A moment hierarchy for spins 3/2 on a pentagonal prism

All 10 sites have spin s = 3/2. H = Σ J Sᵢ·Sⱼ over 15 bonds:
J = 2 on 1–6, 2–7, 3–8, 4–9, 5–10
J = 1 on 1–2, 1–5, 2–3, 3–4, 4–5, 6–7, 6–10, 7–8, 8–9, 9–10
It has 1,048,576 states and 20 site symmetries. Enclose its ground-state energy E₀.

Bounds are rounded outwards (lower ones down, upper ones up), and μ is rounded up. Gaps and percentages come from the printed bounds.

Luttinger–Tisza. The matrix J has det(x − J) = x(x − 4)(x² − 3x + 1)²(x² + 5x + 5)². Its lowest eigenvalue is about −3.6180 (2-fold), so J + μ ⪰ 0 for μ = 3.619. Then H + ½Σ μSᵢ² is a sum of squares, and E₀ ≥ −½Σ μ s(s+1) = −½(10×3.619×3.75) ≥ −67.857. With s² instead, unentangled states have ⟨H⟩ ≥ −40.714.

Or split H into solvable pieces and their symmetry images, and add up the minima. S(A) sums the spins on the sites A:
  S(1,7)·S(2,6) ≥ −3×(3 + 1) = −12; likewise S(1,10)·S(5,6), S(2,8)·S(3,7), S(3,9)·S(4,8) and S(4,10)·S(5,9)
Pairs in several pieces get their full J: 2×1 = 2 on 1–6 (and pairs equivalent by symmetry). So E₀ ≥ −5×12 = −60. Luttinger–Tisza's optimum would make S(1,7)·S(2,6) ≈ −13.6, below its minimum.

From above, couple spins of sizes a and b to c (a ⊗ b → c), step by step. In a coupled state Sᵢ acts as gᵢS(A) (projection theorem), with g = 1 at first. Joining A to B adds the energy K times the product S(A)·S(B), where K = Σ J gᵢgⱼ over the bonds between them:
  Align S(1,7) to 3: g = 1/2.
  Align S(2,8) to 3: g = 1/2.
  Align S(4,10) to 3: g = 1/2.
  Align S(5,9) to 3: g = 1/2.
  S(2,8) with S₃, 3 ⊗ 3/2 → 3/2: product (3.75 − 12 − 3.75)/2 = −6, K = 1×(1/2) + 2×(1/2) = 1.5, energy −9; g scales by (12 − 6)/3.75 = 8/5 and −3/5.
  S(1,7) with S₆, 3 ⊗ 3/2 → 3/2: product (3.75 − 12 − 3.75)/2 = −6, K = 2×(1/2) + 1×(1/2) = 1.5, energy −9; g scales by (12 − 6)/3.75 = 8/5 and −3/5.
  S(1,6,7) with S(2,3,8), 3/2 ⊗ 3/2 → 0: product (0 − 3.75 − 3.75)/2 = −3.75, K = 2×1×(4/5)×(4/5) + 2×(4/5)×(4/5) = 2.56, energy −9.6.
  S(4,10) with S(5,9), 3 ⊗ 3 → 0: product (0 − 12 − 12)/2 = −12, K = 2×1×(1/2)×(1/2) + 2×2×(1/2)×(1/2) = 1.5, energy −18.
So E₀ ≤ −2×9 − 9.6 − 18 = −45.6, with S = 0.

Matrix-product states of spin 0 keeping 10, 30 and 100 multiplets (0.8 s) certify E₀ ≤ −51.351, −51.469 and −51.469. From below, minimize ⟨H⟩ over moments that obey ⟨O†O⟩ ≥ 0 for O in a growing span of operators, and two commutator conditions that any ground state meets. Quadratics are Sᵢ·Sⱼ, Sᵢ×Sⱼ and the symmetric traceless tensors SᵢᵃSⱼᵇ (also with i = j). Gaps are relative to the best trial energy, −51.469:
  the identity and the 10 spins, which is Luttinger–Tisza with the best μ (5 moments, <0.1 s): E₀ ≥ −67.839, gap 32%
  + quadratics on the 15 bonds (39 moments, <0.1 s): E₀ ≥ −52.501, gap 2.0%
  + quadratics on 35 pairs within distance 2 (75 moments, 0.1 s): E₀ ≥ −52.312, gap 1.6%
  + quadratics on all 45 pairs (76 moments, 0.1 s): E₀ ≥ −52.251, gap 1.5%
  + ⟨[H, Sᵢ·Sⱼ×Sₖ]⟩ = 0 (76 moments, <0.1 s): E₀ ≥ −52.244, gap 1.5%
  + ⟨[O†, [H, O]]⟩ ≥ 0 (76 moments, 0.3 s): E₀ ≥ −51.968, gap 0.97%
  + Sᵢ(Sⱼ·Sₖ) and Sᵢ·Sⱼ×Sₖ on connected sites (375 moments, 0.6 s): E₀ ≥ −51.548, gap 0.15%
So −5.1548 ≤ E₀/10 ≤ −5.1469. Entanglement gains at least −40.714 + 51.469 = 10.755, and the enclosure's width, 0.079, is 0.73% of that.

The quadratics gain 15.588 in reaching −52.251. That bound falls to −53.228 (6% of the gain lost) without Sᵢ·Sⱼ, falls to −61.617 (60% of the gain lost) without Sᵢ×Sⱼ and falls to −52.272 (under 1% of the gain lost) without the tensors.

Uncertified mean ⟨Sᵢ·Sⱼ⟩ in the last relaxation (trial state in brackets):
  distance 1: −1.99 (−1.98) on 10 pairs like 1–2, −3.17 (−3.17) on 5 pairs like 1–6
  distance 2: 0.59 (0.59) on 10 pairs like 1–3, 1.71 (1.70) on 10 pairs like 1–7
  distance 3: −0.61 (−0.60) on 10 pairs like 1–8
The pieces' gap of 17% arises as the trial state's unrounded correlations give S(1,7)·S(2,6) ≈ −10.3 against −12.

With ⟨H⟩ at most the trial energy, quadratics and commutators certify that in any ground state ⟨Sᵢ·Sⱼ⟩, averaged over the 10 pairs like 1–2, is in [−2.09, −1.9], out of [−3.75, 2.25]. Likewise S(S+1) ≤ 1.5, so the total spin is 0.